Vibrational levels v = 0 to 5 of ⁹Be²⁷Al

The ²Π state of ⁹Be²⁷Al, not rotating and with electron spin ignored, is modelled in cm⁻¹ on the whole line by

H = −8.085 d²/dx² + V, V = 4283y² + 630y³ − 670y⁴ − 530y⁵ + 80y⁶, y = 1 − e⁻ˣ < 1.

Here x = 1.8(r − 2.45) for a bond length r in Å, and the reduced mass 6.7557 u gives the kinetic coefficient K = 8.085. V was fitted to CCSD(T)/def2-TZVPP energies from 2.09 to 3.12 Å (rms error 4 cm⁻¹ about its unrounded minimum) and made to keep a single well outside that range; the rounded numbers define H.

Enclose the eigenvalues E₀ < … < E₅. Could a single Morse curve have these 6 levels? All claims are about this model, not about experiment.

Bounds, including derived ones and any figure marked "at least", are rounded outwards (lower ones down, upper ones up). Unless stated otherwise, widths and differences come from the printed numbers.

A lower bound on E₅ from a trial function needs one on E₆ first. The Morse curve M = 3690(y + 0.014)² − 5 lies under V, since V − M ≈ 4.277 − 103.3y + 593y² + 630y³ − 670y⁴ − 530y⁵ + 80y⁶ is never negative for y ≤ 1 (Sturm's theorem). Its levels, 350.2847(v + ½) − 8.085(v + ½)² − 5, are lower bounds by the min–max principle: E₀ ≥ 168.1, E₁ ≥ 502.2, E₂ ≥ 820.1, E₃ ≥ 1121.9, E₄ ≥ 1407.5, E₅ ≥ 1676.9 and E₆ ≥ 1930.2.

As trial functions take φ_v = exp(−(22.23 − v)x − 22.4e⁻ˣ) L_v^(44.46 − 2v)(44.8e⁻ˣ), with L a Laguerre polynomial. They are the eigenfunctions of a Morse curve close to 4056.7(y + 0.0147)², and their mean energies ε and variances σ² are rational. Kato's inequalities, ε − σ²/(β − ε) ≤ E_v ≤ ε + σ²/(ε − α) for E_(v−1) ≤ α < ε < β ≤ E_(v+1), pass each level's best bound so far to its neighbour. Going down, the first step is 1784.138 − 649.76/(1930.2 − 1784.138) for E₅. Going up from E₀ ≤ 183.78, the first step is 538.455 + 301.5/354.675 for E₁.

v | ε | σ² | lower | upper
0 | 183.771 | 185.8 | 183.24 | 183.78
1 | 538.455 | 301.5 | 537.56 | 539.31
2 | 876.273 | 276.7 | 875.40 | 877.10
3 | 1196.750 | 310.7 | 1195.71 | 1197.73
4 | 1499.482 | 441.78 | 1497.90 | 1500.95
5 | 1784.138 | 649.76 | 1779.68 | 1786.44

Lehmann's method uses all functions at once: if (H − λ)(H − 1930.2) is negative on a j-dimensional space, at least j levels lie between λ and 1930.2, and as at most 6 lie below that, E_(6−j) > λ. Take exp(−(17.23 + k)x − 22.4e⁻ˣ) for k = 0, …, N − 1, which span φ₀ to φ₅ at N = 6. With Ritz values from above, the widths, in parts per million of the fundamental (355.2 cm⁻¹), are as follows. The first row is the table above, and the others are taken before rounding. Only the first row's time includes optimizing the exponents.

functions | E₀ | E₁ | E₂ | E₃ | E₄ | E₅ | time
one each | 1500 | 4900 | 4800 | 5700 | 8600 | 19000 | 600 ms
N = 6 | 4.6 | 74 | 340 | 890 | 2400 | 11000 | 10 ms
N = 10 | <0.001 | 0.0033 | 0.027 | 0.11 | 2.6 | 650 | 10 ms
N = 14 | <0.001 | <0.001 | <0.001 | <0.001 | 0.011 | 2.6 | 20 ms
N = 18 | <0.001 | <0.001 | <0.001 | <0.001 | <0.001 | 0.12 | 20 ms

Combining the same 6 functions divides the width by 330 for E₀, and by 1.7 for E₅. For v = 1 and 2, ε is provably below E_v (by up to 0.070), so the mean alone would have been a false upper bound. The best of these enclosures for ⁹Be²⁷Al, rounded outwards, are:

v | E_v | E_v − 2E_(v−1) + E_(v−2)
0 | [183.34835, 183.34836] | –
1 | [538.49918, 538.49919] | –
2 | [876.34270, 876.34271] | [−17.30733, −17.30729]
3 | [1196.65521, 1196.65522] | [−17.53103, −17.53099]
4 | [1499.18008, 1499.18009] | [−17.78766, −17.78762]
5 | [1783.63873, 1783.63878] | [−18.06624, −18.06616]

A Morse spectrum has equal second differences, so these levels are not one. Extrapolating it from the lowest three gives 10E₂ − 15E₁ + 6E₀ for v = 5. That lies in [1786.02925, 1786.02956], and is too high by at least 2.3 cm⁻¹.

Gaps and ratios use the printed bounds unless stated. Intermediate decimals and uncertified values are each rounded from full precision.